A moment hierarchy for spins 1 on a ring of 11

All 11 sites have spin s = 1. H = Σ J Sᵢ·Sⱼ over 11 bonds:
J = 1 on 1–2, 1–11, 2–3, 3–4, 4–5, 5–6, 6–7, 7–8, 8–9, 9–10, 10–11
It has 177,147 states and 22 site symmetries. Enclose its ground-state energy E₀.

Bounds are rounded outwards (lower ones down, upper ones up), and μ is rounded up. Gaps and percentages come from the printed bounds.

Luttinger–Tisza. The matrix J has det(x − J) = (x − 2)(x⁵ + x⁴ − 4x³ − 3x² + 3x + 1)². Its lowest eigenvalue is about −1.9190 (2-fold), so J + μ ⪰ 0 for μ = 1.919. Then H + ½Σ μSᵢ² is a sum of squares, and E₀ ≥ −½Σ μ s(s+1) = −½(11×1.919×2) ≥ −21.109. With s² instead, unentangled states have ⟨H⟩ ≥ −10.555.

Or split H into solvable pieces and their symmetry images, and add up the minima. S(A) sums the spins on the sites A:
  0.5 S₁·S(2,11) ≥ −0.5×1×(2 + 1) = −1.5 [11 images]
Pairs in several pieces get their full J: 2×0.5 = 1 on 1–2 (and pairs equivalent by symmetry). So E₀ ≥ −11×1.5 = −16.5. Luttinger–Tisza's optimum would make 0.5 S₁·S(2,11) ≈ −1.92, below its minimum.

From above, couple spins of sizes a and b to c (a ⊗ b → c), step by step. In a coupled state Sᵢ acts as gᵢS(A) (projection theorem), with g = 1 at first. Joining A to B adds the energy K times the product S(A)·S(B), where K = Σ J gᵢgⱼ over the bonds between them:
  Align S(1,10) to 2: g = 1/2.
  Align S(7,9) to 2: g = 1/2.
  S(7,9) with S₈, 2 ⊗ 1 → 1: product (2 − 6 − 2)/2 = −3, K = 2×1×(1/2) = 1, energy −3; g scales by (6 − 3)/2 = 3/2 and −1/2.
  S₅ with S(7,8,9), 1 ⊗ 1 → 2: product (6 − 2 − 2)/2 = 1, K = 0, energy 0; g scales by 1/2 and 1/2.
  S(5,7,8,9) with S₆, 2 ⊗ 1 → 1: product (2 − 6 − 2)/2 = −3, K = 1×(1/2) + 1×(3/8) = 0.875, energy −2.625; g scales by (6 − 3)/2 = 3/2 and −1/2.
  S(1,10) with S₁₁, 2 ⊗ 1 → 1: product (2 − 6 − 2)/2 = −3, K = 2×1×(1/2) = 1, energy −3; g scales by (6 − 3)/2 = 3/2 and −1/2.
  S(1,10,11) with S₃, 1 ⊗ 1 → 2: product (6 − 2 − 2)/2 = 1, K = 0, energy 0; g scales by 1/2 and 1/2.
  S(1,3,10,11) with S₂, 2 ⊗ 1 → 1: product (2 − 6 − 2)/2 = −3, K = 1×(3/8) + 1×(1/2) = 0.875, energy −2.625; g scales by (6 − 3)/2 = 3/2 and −1/2.
  S(1,2,3,10,11) with S(5…9), 1 ⊗ 1 → 2: product (6 − 2 − 2)/2 = 1, K = 1×(9/16)×(9/16) = 81/256, energy 81/256; g scales by 1/2 and 1/2.
  S(1,2,3,5…11) with S₄, 2 ⊗ 1 → 1: product (2 − 6 − 2)/2 = −3, K = 2×1×(3/8) = 0.75, energy −2.25.
So E₀ ≤ −2×3 − 2×2.625 + 81/256 − 2.25 = −3375/256, with S = 1.

Matrix-product states of spin 0 keeping 10, 30 and 51 multiplets (0.4 s) certify E₀ ≤ −15.335, −15.336 and −15.336. From below, minimize ⟨H⟩ over moments that obey ⟨O†O⟩ ≥ 0 for O in a growing span of operators, and two commutator conditions that any ground state meets. Quadratics are Sᵢ·Sⱼ, Sᵢ×Sⱼ and the symmetric traceless tensors SᵢᵃSⱼᵇ (also with i = j). Gaps are relative to the best trial energy, −15.336:
  the identity and the 11 spins, which is Luttinger–Tisza with the best μ (5 moments, <0.1 s): E₀ ≥ −21.109, gap 38%
  + quadratics on the 11 bonds (28 moments, <0.1 s): E₀ ≥ −15.839, gap 3.3%
  + quadratics on 22 pairs within distance 2 (55 moments, <0.1 s): E₀ ≥ −15.752, gap 2.7%
  + quadratics on all 55 pairs (95 moments, <0.1 s): E₀ ≥ −15.501, gap 1.1%
  + ⟨[H, Sᵢ·Sⱼ×Sₖ]⟩ = 0 (95 moments, <0.1 s): E₀ ≥ −15.499, gap 1.1%
  + ⟨[O†, [H, O]]⟩ ≥ 0 (95 moments, 0.2 s): E₀ ≥ −15.454, gap 0.77%
  + Sᵢ(Sⱼ·Sₖ) and Sᵢ·Sⱼ×Sₖ on connected sites (171 moments, 0.2 s): E₀ ≥ −15.388, gap 0.34%
So −1.3990 ≤ E₀/11 ≤ −1.3941. Entanglement gains at least −10.555 + 15.336 = 4.781, and the enclosure's width, 0.052, is 1.1% of that.

The quadratics gain 5.608 in reaching −15.501. That bound falls to −15.722 (4% of the gain lost) without Sᵢ·Sⱼ, falls to −17.785 (41% of the gain lost) without Sᵢ×Sⱼ and falls to −15.521 (under 1% of the gain lost) without the tensors.

Uncertified mean ⟨Sᵢ·Sⱼ⟩ in the last relaxation (trial state in brackets):
  distance 1: −1.399 (−1.394) on 11 pairs like 1–2
  distance 2: 0.711 (0.700) on 11 pairs like 1–3
  distance 3: −0.485 (−0.472) on 11 pairs like 1–4
  distance 4: 0.261 (0.251) on 11 pairs like 1–5
  distance 5: −0.088 (−0.085) on 11 pairs like 1–6
The pieces' gap of 7.6% arises as the trial state's unrounded correlations give 0.5 S₁·S(2,11) ≈ −1.39 against −1.5.

With ⟨H⟩ at most the trial energy, quadratics and commutators certify that in any ground state ⟨Sᵢ·Sⱼ⟩, averaged over the 11 pairs like 1–3, is in [0.654, 0.751], out of [−2, 1]. Likewise S(S+1) ≤ 0.8, so the total spin is 0.